Choosing moments to bound the energy of a six-site cluster with eight bonds in the Hubbard model

The six sites have one orbital each, and the eight bonds are 1–2–3–4, 1–3, 2–4, 2–5, 3–5 and 3–6. The Hamiltonian is H = −t Σ hᵢⱼ + U Σ nᵢ↑nᵢ↓, where hᵢⱼ = Σσ (c†ᵢσ cⱼσ + h.c.) hops along a bond. Here t = −1 and U = 3, so energies are in units of |t|.

E₀ is the lowest energy of this finite lattice model with seven electrons. Which of 11 families of constraints raise a lower bound on it most?

Bounds are rounded outwards (lower ones down, upper ones up), and in the table of candidates, shares between 1.5% and 2% are rounded down. Unless stated otherwise, gaps and percentages come from the printed numbers.

The one-electron levels are −2.123, −1.323, 0 (twice), 0.344 and 3.102, so seven free electrons leave an open shell, with three in the two orbitals at 0, at a total of −6.89. With the interaction, the best determinant found, with Sᶻ = 3/2, gives E₀ ≤ −2.01842, and a Lanczos vector of spin 3/2 over 300 determinants gives E₀ ≤ −2.21607. Their difference, 0.19765, serves as the correlation energy.

A ground state chosen with total Sᶻ = ½ makes the matrix ⟨A†B⟩ positive semidefinite for A, B in any list of operators, and has ⟨A†(Σnᵢ − 7)⟩ = ⟨A†(Sᶻ − ½)⟩ = 0, so the least ⟨H⟩ under these conditions is a lower bound. The first list has 1, cᵢσ, nᵢ, nᵢ↑nᵢ↓, cᵢ↑cᵢ↓, the spins Sᵢ and their adjoints. Averaging over the six permutations of the sites that preserve H leaves 100 unknown moments, and the bound is −3.67514. No state has the optimal moments found. They make site 6 empty, single and double with probabilities p₀ = 0.000, p₁ = 1.000 and p₂ = 0.000, for which Cauchy–Schwarz limits |⟨h₃₆⟩| to √(8p₁)(√p₀ + √p₂) = 0.00, yet they have 1.31.

At site 2 the equations of motion are
  [c₂↑, H] = c₁↑ + c₃↑ + c₄↑ + c₅↑ + 3n₂↓c₂↑,
  [n₂↓c₂↑, H] = 3n₂↓c₂↑ + (n₂↓c₁↑ − S⁻₂c₁↓ + c†₁↓c₂↑c₂↓) + (n₂↓c₃↑ − S⁻₂c₃↓ + c†₃↓c₂↑c₂↓) + (n₂↓c₄↑ − S⁻₂c₄↓ + c†₄↓c₂↑c₂↓) + (n₂↓c₅↑ − S⁻₂c₅↓ + c†₅↓c₂↑c₂↓).
They suggest some of these 11 candidates, each taken together with adjoints, spin-rotated images and i ↔ j:
- Hubbard operators: nᵢ↓cᵢ↑ on the 6 sites
- bond hops: c†ᵢσ cⱼσ′ on the 8 bonds
- bond pairs: cᵢσ cⱼσ′ on the 8 bonds
- spin-dressed electrons: Sᶻᵢcⱼ↑ + S⁻ᵢcⱼ↓ on the 8 bonds
- pair-dressed holes: c†ⱼ↓cᵢ↑cᵢ↓ on the 8 bonds
- exchange operators: Sᵢ·Sⱼ on the 8 bonds
- distant hops: c†ᵢσ cₖσ′ on the 7 pairs i, k two bonds apart
- distant pairs: cᵢσ cₖσ′ on the 7 pairs i, k two bonds apart
- three-site operators: the spin-½ parts of c†cc, one factor per site, on the 13 connected triples
- three-site density matrices: ρ ⪰ 0 on the 13 connected triples
- stationarity conditions: ⟨[H, A†B]⟩ = 0, true of any eigenstate, for A and B of the form cᵢ↑ or nᵢ↓cᵢ↑

Each round tries every candidate left. The table gives the share of the remaining gap that it closes, and the best is kept. A row ends when its family is kept. We stop after five rounds. Figures for sets whose bounds aren't printed use unrounded values.

candidate | round 1 | round 2 | round 3 | round 4 | round 5
Hubbard operators | 62%
bond hops | 60% | 39% | 23% | 9% | 9%
bond pairs | 35% | 19% | 3% | 4% | 3%
spin-dressed electrons | 0% | 79%
pair-dressed holes | 31% | 13% | 20% | 58% | 83%
exchange operators | 0% | 0% | 0.4% | 0.4% | 11%
distant hops | 1.9% | 3% | 23% | 2% | 1.9%
distant pairs | 1% | 0% | 17% | 1% | 1%
three-site operators | 0% | 20% | 73%
three-site density matrices | 58% | 74% | 71% | 65%
stationarity conditions | 0% | 5% | 1% | 16% | 44%

round | added | moments | largest block | seconds for the kept set | E₀ ≥ | gap/correlation energy
1 | Hubbard operators | 140 | 14 | 0.07 | −2.76406 | 277%
2 | spin-dressed electrons | 283 | 22 | 0.2 | −2.32885 | 57%
3 | three-site operators | 1128 | 70 | 5.6 | −2.24598 | 15%
4 | three-site density matrices | 1494 | 70 | 9.1 | −2.22642 | 5.2%
5 | pair-dressed holes | 1524 | 82 | 7.2 | −2.21788 | 0.92%

The spin-dressed electrons work together with the Hubbard operators: they raise the bound by under 0.001 in round 1, but by 0.43521 in round 2. Once the spin-dressed electrons are in, the gain from three-site density matrices falls from 0.404 to 0.081. Leaving one family out of the final set multiplies its gap by 9.7 (Hubbard operators), 31 (spin-dressed electrons), 4.7 (three-site operators), 6.9 (three-site density matrices) and 5.7 (pair-dressed holes).

Here are some uncertified moments of the optima found, beside the symmetry-averaged trial state's. Spin correlations are left out where the energy needn't fix them yet.

moment | round 1 | round 2 | round 5 | trial state
⟨n₁⟩ | 1.098 | 1.095 | 1.086 | 1.085
⟨n₂⟩ | 1.307 | 1.316 | 1.337 | 1.340
⟨n₃⟩ | 1.283 | 1.291 | 1.304 | 1.304
⟨n₆⟩ | 1.117 | 1.107 | 1.101 | 1.100
⟨n₁↑n₁↓⟩ | 0.124 | 0.143 | 0.142 | 0.142
⟨n₂↑n₂↓⟩ | 0.360 | 0.375 | 0.404 | 0.407
⟨n₃↑n₃↓⟩ | 0.352 | 0.366 | 0.385 | 0.386
⟨n₆↑n₆↓⟩ | 0.130 | 0.126 | 0.117 | 0.116
⟨h₁₂⟩ | −0.829 | −0.776 | −0.768 | −0.769
⟨h₁₃⟩ | −0.704 | −0.689 | −0.688 | −0.688
⟨h₂₃⟩ | −0.916 | −1.018 | −1.106 | −1.112
⟨h₃₆⟩ | −0.893 | −0.800 | −0.737 | −0.734
⟨S₁·S₂⟩ | – | −0.146 | −0.090 | −0.088
⟨S₁·S₃⟩ | – | −0.119 | −0.073 | −0.072
⟨S₂·S₃⟩ | – | −0.125 | −0.152 | −0.154
⟨S₃·S₆⟩ | – | −0.096 | −0.081 | −0.081

The mean occupations per one-electron orbital, each rounded on its own, are:

level | round 1 | round 2 | round 5 | trial state
−2.123 | 1.997 | 1.967 | 1.961 | 1.961
−1.323 | 1.949 | 1.966 | 1.957 | 1.957
0.000 | 1.051 | 1.012 | 1.001 | 1.000
0.344 | 0.923 | 0.969 | 1.019 | 1.022
3.102 | 0.030 | 0.074 | 0.061 | 0.060

With the multipliers checked in interval arithmetic, the families kept give −2.21788 ≤ E₀ ≤ −2.21607. For other values of U, here is the bracket with the first list and Hubbard operators, and the share of it that one more family closes.

U | −8 | −2 | 1 | 2 | 4 | 8 | 16
E₀ ≤ | −27.842 | −11.490 | −5.025 | −3.583 | −0.913 | 3.860 | 12.488
E₀ ≥ | −28.849 | −11.856 | −5.269 | −3.997 | −1.565 | 2.997 | 11.538
bond hops | 33% | 53% | 39% | 39% | 38% | 33% | 26%
bond pairs | 0% | 0% | 22% | 20% | 18% | 14% | 11%
spin-dressed electrons | 23% | 30% | 80% | 82% | 77% | 72% | 68%
pair-dressed holes | 45% | 50% | 14% | 14% | 13% | 13% | 11%
exchange operators | 0% | 0% | 0% | 0% | 0% | 0% | 0%
distant hops | 9% | 17% | 2% | 3% | 2% | 3% | 3%
distant pairs | 0% | 0% | 0% | 0% | 0% | 0% | 0%
three-site operators | 21% | 37% | 17% | 20% | 20% | 18% | 16%
three-site density matrices | 70% | 70% | 72% | 74% | 74% | 77% | 81%
stationarity conditions | 13% | 14% | 3% | 4% | 6% | 7% | 8%